Gap of a frustration-free condensate with 3 modes

N bosons with annihilators a, b, c have the Hamiltonian H/N, where H = 3B₁†B₁ + B₂†B₂ + 3B₃†B₃ + 3B₄†B₄ and
B₁ = a² − ab
B₂ = a² − ac
B₃ = a² − bc
B₄ = ac − c²
Bound the least nonzero level Δ as N → ∞.

All bounds are rounded outwards (lower ones down, upper ones up). The percentage width comes from the printed bounds.

H is a sum of positive terms hᵢⱼ, one for each pair of particles. On monomials in the creation operators it acts by differentiation, and is an integer matrix. Two particles: H = [[14,−3,−1,−3,0], [−6,3,0,0,0], [−2,0,4,0,−6], [−6,0,0,3,0], [0,0,−3,0,6]] on a²,ab,ac,bc,c²; and H = 0 on any other pair. So a pair term has norm at most 16.791.

Upper bounds. A condensate φ on which every B vanishes has zero energy. Move one boson to an eigenvector of the weighted sum of ∇B∇Bᵀ/|φ|². That state is an eigenstate of H/N up to an error of order 1/√N, so each nonzero eigenvalue x is at least Δ. For example, by amplitudes a:b:c,
0:1:0 has [[3,0,0], [0,0,0], [0,0,3]], x(x − 3)² = 0, so Δ ≤ 3.
1:1:1 has [[19,−9,−10], [−9,6,3], [−10,3,7]]/3, x(3x² − 32x + 33) = 0, so Δ ≤ (16 − √157)/3 ≤ 1.1567.

Lower bounds. H² sums products of pair terms that coincide (≥ 0), share one particle (T) or are disjoint (R ≥ 0). If T + tR ≥ κH for n particles and some fixed t, averaging over the n-subsets of N particles gives T + tR(n − 3)/(N − 3) ≥ κH(N − 2)/(n − 2). For large N the left side is at most H², so Δ ≥ κ/(n − 2). For n = 3, κ is the least generalized eigenvalue away from the zero mode. On the class of connected states on which H acts:
a³,a²b,a²c,ab²,abc,ac²,b²c,bc²,c³: H = [[42,−6,−2,0,−3,0,0,0,0], [−18,20,0,−6,−1,0,−6,0,0], [−6,0,22,0,−3,−8,0,−6,0], [0,−6,0,6,0,0,0,0,0], [−18,−2,−6,0,10,0,0,−6,0], [0,0,−8,0,0,14,0,0,−18], [0,−6,0,0,0,0,6,0,0], [0,0,−6,0,−3,0,0,12,0], [0,0,0,0,0,−6,0,0,18]], T = [[1236,−264,−74,36,−93,10,36,30,0], [−792,294,30,−54,24,0,−54,0,0], [−222,30,308,0,−15,−192,0,−84,126], [108,−54,0,18,0,0,0,0,0], [−558,48,−30,0,102,36,0,−72,0], [30,0,−192,0,18,242,0,36,−396], [108,−54,0,0,0,0,18,0,0], [90,0,−84,0,−36,36,0,90,0], [0,0,42,0,0,−132,0,0,270]], κ = −2.742
That proves nothing.

Lower bounds on Δ as n grows. Knabe's version uses only the n-particle gap ε and the pair term's norm, and the other columns are κ/(n − 2):
n | largest matrix | gap ε of H ≥ | Knabe (ε − 16.791)/(n − 2) | t = 0 | t = 1 | t = 100 | seconds
3 | 9 | 1.981 | none | fails (≈ −2.7) | fails (≈ −2.7) | fails (≈ −2.7) | 0.01
4 | 14 | 2.905 | none | fails (≈ −1.7) | fails (≈ −1.4) | 0.159 | 0.01
5 | 20 | 3.83 | none | fails (≈ −1.2) | fails (≈ −0.79) | 0.703 | 0.02
7 | 35 | 5.86 | none | fails (≈ −0.66) | fails (≈ −0.14) | 1.073 | 0.02
10 | 65 | 9.274 | none | fails (≈ −0.28) | 0.373 | 1.139 | 0.03
15 | 135 | 15.12 | none | 0.00619 | 0.697 | 1.1479 | 0.1
25 | 350 | 26.73 | 0.432 | 0.224 | 0.897 | 1.1519 | 0.8

So 1.1519 ≤ Δ ≤ 1.1567, a width of 0.41% of the upper bound. A worst state (uncertified) at n = 25, t = 100 has mean composition 32:34:34%, against 33:33:33% (100% in all before rounding) for the best condensate above.